Gap of an XYZ ferromagnet at its factorizing field on the kagome lattice

Spins ½ sit on the kagome lattice (each site has 4 neighbours). H sums a term h over the bonds: P + Q, where P projects on 3|↑↑⟩ − 4|↓↓⟩ and Q on the singlet. Bound the least nonzero level Δ in the limit of large tori.

All bounds are rounded outwards (lower ones down, upper ones up). The percentage width comes from the printed bounds.

In Pauli matrices, h = 1/2 − (49/100)XX′ − (1/100)YY′ − (7/100)(Z + Z′). The two uniform products of |↑⟩ ± (√3/2)|↓⟩ have zero energy, and overlap by 1/7 per site. This H also governs the second moments of a random circuit of Haar gates on sites of dimension 7.

Upper bounds. Call one ground state's spin 0 and the orthogonal spin 1. Then h gives 01 the energy 49/50 and 11 the energy 1/25, with amplitude −1/50 for 01 ↔ 10 and −2√3/25 for 01 ↔ 11. Waves of a few flips become orthogonal to both ground states on large tori. One flip spread evenly over all sites costs 4 × 24/25 = 96/25. The normalized uniform waves of one flip and two on bonds have the matrix [[96/25,−4√6/25], [−4√6/25,147/25]], whose lowest level gives Δ ≤ 3.77. Bloch waves of all configurations within 1 move of one flip (9 per cell, 0.04 s) give 3.77, and 96.7% of the best one's weight is on single flips. Allowing up to 5 moves gains nothing in the first 3 digits.

Lower bounds come from H² ≥ γH. In H², products of disjoint bonds are ≥ 0, and adjacent ones obey {h,h′} ≥ −c(h + h′), with c set by the worse parity sector of three spins:
on ↑↑↑, ↓↓↑, ↓↑↓, ↑↓↓: h + h′ = [[36,−24,0,−24], [−24,57,−25,0], [0,−25,50,−25], [−24,0,−25,57]]/50, {h,h′} = [[648,−1032,1200,−1032], [−1032,1600,−1425,1201], [1200,−1425,1250,−1425], [−1032,1201,−1425,1600]]/2500, c = 7/50
Also h² = h. So each bond is left with γ = 1 − 6 × 0.14, and Δ ≥ 4/25.

Knabe's argument squares the star of bonds at each site, which counts each adjacent pair once and each h² twice. The star of 4 has gap ≥ 0.96 (a root of 2500x³ − 14300x² + 24553x − 12606). Then each bond is left with γ = 0.96 + 0.96 − 1, and Δ ≥ 23/25.
The triangles of bonds have gap 43/25. Square each instead, correct the count of h², and pay c for the adjacent pairs left over. Then each bond is left with γ = 1 × 1.72 − 4 × 0.14, and Δ ≥ 29/25.

A semidefinite program instead splits H² − γH, sharing out its nearby products and each P and Q among clusters so that every cluster's operator is ≥ 0:
clusters added | shapes so far | unknown weights | Δ ≥ | seconds
three connected sites | 2 | 4 | 1.23 | 0.02
a site with its neighbours and all their mutual bonds | 3 | 13 | 1.65 | 0.06
loops of 3 and 6 sites | 4 | 18 | 2.05 | 0.1
all connected sets of 4 | 7 | 40 | 2.05 | 0.2
all connected sets of 5 | 15 | 137 | 2.59 | 0.4
two loops with a common bond, up to 7 sites | 16 | 163 | 3.51 | 0.7
Without the products of disjoint bonds, the last row would give 1.61.

So 3.51 ≤ Δ ≤ 3.77, a width of 6.9% of the upper bound.